Quantum Max Cut on a graph with 6 vertices and 8 edges, with weights

On 6 qubits, hᵢⱼ = (1 − SWAPᵢⱼ)/2 projects on a singlet. Bound the top eigenvalue λ of Σ w hᵢⱼ over the 8 edges:
w = 2 on 2–4, 2–5, 2–6
w = 1 on 1–2, 2–3, 4–5, 4–6, 5–6

Bounds are rounded outwards (lower ones down, upper ones up). Percentages come from the printed bounds, and the share of λ that the matching achieves is rounded down.

Any state's score bounds λ from below. A maximum cut, {1,3,4,5,6} | {2}, misses 4–5, 4–6, 5–6, and scores 8/2 as a product state. Singlets on the matching 2–6, 4–5 leave 1/4 on the other edges, and score 3 + 8/4 = 5.

From above, a star of d edges has Σh ≤ (d+1)/2, so the positive parts of 2⟨h⟩ − 1 form a fractional matching. Its dual, yᵢ + yⱼ ≥ w with y = 3/2 on {2} and 1/2 on {4,5,6} (0 elsewhere), gives λ ≤ (11 + 3)/2 = 7.

Squares of Hermitian operators are nonnegative, and expand by h² = h and {hᵢⱼ, hᵢₖ} = (hᵢⱼ + hᵢₖ − hⱼₖ)/2.
  (4 − (h₁₂ + h₂₃) − 2(h₂₄ + h₂₅ + h₂₆))² = 16 − 3.5(h₁₂ + h₂₃) − 6(h₂₄ + h₂₅ + h₂₆) − 0.5h₁₃ − (h₁₄ + h₁₅ + h₁₆ + h₃₄ + h₃₅ + h₃₆) − 2(h₄₅ + h₄₆ + h₅₆), weight 3
  (10 − 2(h₁₂ + h₂₃) − 5(h₂₄ + h₂₅ + h₂₆))² = 100 − 19(h₁₂ + h₂₃) − 40(h₂₄ + h₂₅ + h₂₆) − 2h₁₃ − 5(h₁₄ + h₁₅ + h₁₆ + h₃₄ + h₃₅ + h₃₆) − 12.5(h₄₅ + h₄₆ + h₅₆), weight 2
  (3 − 2(h₄₅ + h₄₆ + h₅₆))² = 9 − 6(h₄₅ + h₄₆ + h₅₆), weight 3
The weighted sum is ≥ 0, with constant 3×16 + 2×100 + 3×9 = 275. Dropping non-edges, each coefficient of −h should reach 49w:
  1–2, 2–3: 3×3.5 + 2×19 = 48.5, short by 0.5 each
  2–4, 2–5, 2–6: 3×6 + 2×40 = 98
  4–5, 4–6, 5–6: 3×2 + 2×12.5 + 3×6 = 49
Since h ≤ 1, λ ≤ (275 + 1)/49 < 5.6327.

Diagonalization certifies 5.28077 ≤ λ ≤ 5.28078. Measured from the lower end, the stars are 33% off and these squares 6.7%. At level k of a hierarchy, a semidefinite program finds the best sum of squares of degree-k polynomials in Paulis or swaps:
  Pauli level 1 (5 moments): λ ≤ 6.8751, 30% off
  swap level 1 (13 moments): λ ≤ 5.2988, 0.34% off
  Pauli level 2 (13 moments): λ ≤ 5.2988, 0.34% off
  swap level 2 (16 moments): λ ≤ 5.28078, <0.001% off

Uncertified ⟨h⟩ at swap level 1 (in brackets, one of several top eigenstates, symmetrized), for one edge of each symmetry class: 0.52 (0.53) on 1–2, 0.49 (0.45) on 2–4, 0.45 (0.50) on 4–5.

Total spin 3 scores 0. For each lower total spin S, the top eigenvalue, and its bound from swap level 1 with ⟨hS²⟩ = S(S+1)⟨h⟩ imposed:
  S = 2, irrep [5,1], dimension 6 − 1 = 5: x/2 ≈ 4.886, where x² − 11x + 12 = 0; bound 4.887
  S = 1, irrep [4,2], dimension 15 − 6 = 9: x/2 ≈ 5.281, where x² − 17x + 68 = 0; bound 5.281
  S = 0, irrep [3,3], dimension 20 − 15 = 5: 5; bound 5.001
Only S = 1 has a bound reaching λ.

By the printed squares alone, the matching achieves 5/5.6327 ≥ 88.7% of λ.